Sum-rule bounds on the polarizability of HSB

HSB lies in the yz plane, with z pointing from S to B and H on the +y side. It has S–H = 1.36 Å, S–B = 1.81 Å and ∠HSB = 87°. Ĥ is the Coulomb Hamiltonian of 8 electrons (14 more are frozen) in 8 orbitals: 7a′² 8a′² 2a″² 9a′² of Hartree–Fock (RHF) in aug-cc-pVDZ, and the 4 virtual combinations spanning their coupled response to an electric field along z. Its rounded integrals define a finite-basis problem, not the continuum one. Energies are in Eh, with totals counted from E(RHF) = −422.720 Eh. The Fock levels are 7a′ −0.618 (47% on S), 8a′ −0.553 (73% on S), 2a″ −0.427 (89% on S), 9a′ −0.352 (82% on B), v₁ 0.097, v₂ 0.145, v₃ 0.177 and v₄ 0.313. Percentages are uncertified weights of orbitals on atoms and, below, of vectors in excitations i → a of the RHF determinant (only the largest are listed).

ψ is the lowest of 924 ¹A′ states (in Cs). An excited state n, at ω above it, has strength s = |⟨n|Z|ψ⟩|², where Z sums the electrons' coordinates. Bound α_zz = 2Σs/ω in atomic units, from the sums m_k = Σsωᵏ, which are expectation values in ψ, and a sharp floor under ω. Bounds are rounded outwards. Widths are taken from the printed bounds; other table entries, intermediate steps and diagnostics use unrounded values.

Z takes ψ into 923 excited ¹A′ states, as 42% 9a′ → v₃, 24% 2a″ → v₁ and 11% 8a′ → v₂. The lowest (92% 9a′ → v₂) has ω ≥ Δ = 0.256. Both ψ and Δ come from an untimed diagonalization, and are then verified. The sums are m₀ = 9.27356, m₁ = 3.73082, m₂ = 1.65496 and m₃ = 0.825692. Putting every ω at Δ gives Unsöld's α_zz ≤ 2m₀/Δ = 18.547/0.256 ≈ 72.5. The mean is a₁ = m₁/m₀ = 0.40231, so by convexity α_zz ≥ 18.547/0.40231 ≈ 46.1. With the variance b₁² = m₂/m₀ − a₁² ≈ 0.01661, the worst case is a 2×2 matrix with elements a₁, b₁ and a* that has one level at Δ. That needs a* = 0.256 + 0.01661/(0.40231 − 0.256) ≈ 0.3695, so α_zz ≤ 18.547/(0.40231 − 0.01661/0.3695) ≈ 52.0. From m₃ the true element is a₂ ≈ 0.6358, and 18.547/(0.40231 − 0.01661/0.6358) ≈ 49.3 is a lower bound again. In general the sums through m_2k fix k Lanczos steps, and α_zz = 2m₀/(a₁ − b₁²/(a₂ − b₂²/…)). As the derivatives of 1/ω alternate in sign, this is too low when cut off after a_k (Gauss), and too high when closed by the a* that puts a pole at Δ (Radau):
k | a_k | b_k | a* | α_zz ≥ | ≤ | width/middle
1 | 0.4023 | 0.1289 | 0.3695 | 46.1 | 52.0 | 12%
2 | 0.6358 | 0.3303 | 0.6658 | 49.3 | 50.6 | 2.6%
3 | 1.374 | 0.4236 | 0.5093 | 49.79 | 50.01 | 0.44%
4 | 1.380 | 0.6315 | 0.7139 | 49.857 | 49.908 | 0.10%
5 | 1.669 | 0.8013 | 0.9280 | 49.872 | 49.888 | 0.032%
6 | 2.007 | 1.045 | 1.267 | 49.8766 | 49.8826 | 0.012%

The 6 steps take 2 ms. At k = 2, Gauss puts the rounded strengths 7.750 at 0.345 and 1.524 at 0.693, and Radau 2.966 at 0.256, 6.094 at 0.453 and 0.213 at 0.995. The uncertified spectrum's main lines are 5.45 at 0.318 (47% 9a′ → v₃), 0.645 at 0.429 (55% 9a′ → v₄) and 0.836 at 0.569 (27% 8a′ 9a′ → v₁²). Radau's pole at Δ gives 46% of its bound, but the real level only 2.3% of α_zz. The upper side has 53% of the unrounded slack. The oscillator strengths sum to 2m₁ = 7.46, against 8 active electrons.

For comparison, coupled Hartree–Fock with all electrons and all of aug-cc-pVDZ gives α_zz = 47.0 (uncertified). At a frequency ν < 0.256, 2/ω becomes 1/(ω − ν) + 1/(ω + ν). At k = 6, the ν² coefficient of α_zz lies in [422.9, 424.3], and α_zz(ν) in:
ν | k = 1 | k = 2 | k = 6
0.077 | [47.8, 55.6] | [51.7, 53.7] | [52.534, 52.551]
0.15 | [53.5, 70.4] | [59.9, 66.0] | [62.01, 62.15]
0.23 | [68.4, 189.5] | [85.7, 157.0] | [96.2, 101.6]

Changing S–B from 1.81 Å, with new orbitals:
S–B | Δ | m₀ | a₁ | b₁ | α_zz at k = 1 | at k = 6
1.60 Å | 0.212 | 8.528 | 0.4250 | 0.141 | [40.1, 47.4] | [44.0309, 44.0392]
2.10 Å | 0.249 | 10.29 | 0.3647 | 0.128 | [56.4, 63.8] | [60.8271, 60.8333]

So α_zz rises at each step from 1.60 Å to 2.10 Å.